Bounds from concavity in the Kondo–Hubbard model on the chain at n = 2/3

Spin-½ electrons move on an infinite one-dimensional lattice. Each site i also has a localized spin ½, labelled i′. The bonds are j–(j+1). Each site has two bonds.

  H = −Σ_bonds t T_ij + Σ_sites [U d_i + J_K S_i·S_i′],

with T_ij = Σ_σ (c†_iσ c_jσ + h.c.), n_i = n_i↑ + n_i↓, d_i = n_i↑ n_i↓ and S_i the spin at i. Here t = 1, U = 8 and J_K = −4. There are n = 2/3 electrons per site, and e is the ground-state energy per site. What do energy bounds at other values of U prove about w = ⟨∂H/∂U⟩ per site, in any ground state at U = 8?

Bounds on e and w are rounded outwards (lower ones down, upper ones up). Gaps come from the printed numbers.

Here w = ⟨d_i⟩, averaged over equivalent terms. The ground state at U = 8 is a trial state at any other U, so e(U) ≤ e(8) + (U − 8)w. A lower bound at a larger U therefore limits w from below, and one at a smaller U from above.

Lower bounds come from Anderson's argument. In a symmetry-averaged state equivalent terms have equal means, so one cell of H − μ Σ n_i has the same mean as any cluster operator h with the same total coefficient for each type of term. That mean is at least the lowest level of h over all particle numbers. The coefficients are optimized on the sites 0 1 2, and then on 0 1 2 3 4, there with T_ij and S_i·S_j allowed on further pairs, in 5 s a point. Upper bounds are from matrix-product states of bond dimension up to 56. The gap between the two is given relative to the energy that the upper bound gains over uncorrelated sites, filled at random so as to minimize just the on-site terms.

At U = 8, with sites numbered from 1 as listed, the coefficients on three sites, at μ = 0, round to
  h = −(T_12 + T_23)/2 − 1.07(S_1·S_1′ + S_3·S_3′)/2 − 2.93 S_2·S_2′ + 3.76(d_1 + d_3)/2 + 4.24 d_2 − 0.23(n_1 + n_3)/2 + 0.23 n_2.
With 0, 1, 2, … electrons the lowest levels are about 0.00, −1.09, −1.407, −1.360, 0.48, 2.65, 8.00. The proved minimum gives e ≥ −1.4073 ≥ −1.408.

At U = 16, the coefficients on three sites, at μ = 0, round to
  h = −(T_12 + T_23)/2 − 0.93(S_1·S_1′ + S_3·S_3′)/2 − 3.07 S_2·S_2′ + 7.72(d_1 + d_3)/2 + 8.28 d_2 − 0.19(n_1 + n_3)/2 + 0.19 n_2.
The levels are about 0.00, −1.12, −1.350, −1.21, 2.63, 6.67, 16.00. The proved minimum gives e ≥ −1.3498 ≥ −1.350.

The table's other lower bounds, including all those on 5 sites, come from separate certificates that are not shown. Unless stated otherwise, what follows uses the better lower bound in each row.
U | lower bound, 3 sites | lower bound, 5 sites | upper bound | uncorrelated sites | gap
0 | −1.648 | −1.501 | – | – | –
2 | −1.542 | −1.404 | – | – | –
4 | −1.478 | −1.349 | −1.304 | −0.667 | 7.1%
6 | −1.436 | −1.316 | – | – | –
8 | −1.408 | −1.294 | −1.252 | −0.667 | 7.2%
12 | −1.372 | −1.268 | – | – | –
16 | −1.350 | −1.255 | −1.220 | −0.667 | 6.3%
24 | −1.334 | −1.245 | – | – | –
32 | −1.334 | −1.245 | – | – | –

The chords from U = 8 are:
  to 0: w ≤ (−1.252 + 1.501)/8 ≤ 0.032
  to 2: w ≤ (−1.252 + 1.404)/6 ≤ 0.026
  to 4: w ≤ (−1.252 + 1.349)/4 ≤ 0.025
  to 6: w ≤ (−1.252 + 1.316)/2 ≤ 0.032
  to 12: w ≥ (−1.268 + 1.252)/4 ≥ −0.004
  to 16: w ≥ (−1.255 + 1.252)/8 ≥ −0.001
  to 24: w ≥ (−1.245 + 1.252)/16 ≥ 0.000
  to 32: w ≥ (−1.245 + 1.252)/24 ≥ 0.000
So 0.000 ≤ w ≤ 0.025, from U = 24 and 4. The trial state has 0.008 (uncertified). With three sites the range is −0.004 to 0.049. The short chord to 12 is not the best, and over so small a step the gap 0.042 amounts to 0.011 in w. The lower limit adds nothing to the obvious w ≥ 0.

At U = 4 the best chords go to 12 and 0: w ≥ (−1.268 + 1.304)/8 ≥ 0.004 and w ≤ (−1.304 + 1.501)/4 ≤ 0.050, against 0.020 in the trial state.
At U = 16 the best chords go to 32 and 8: w ≥ (−1.245 + 1.220)/16 ≥ −0.002 and w ≤ (−1.220 + 1.294)/8 ≤ 0.010, against 0.001 in the trial state.
These two ranges overlap, so they do not prove that w changes at all. Concavity also fills in the table: e(10) is at least the average of −1.294 and −1.268, so at least −1.281, and at most −1.252 + 2 × (0.025) ≤ −1.202.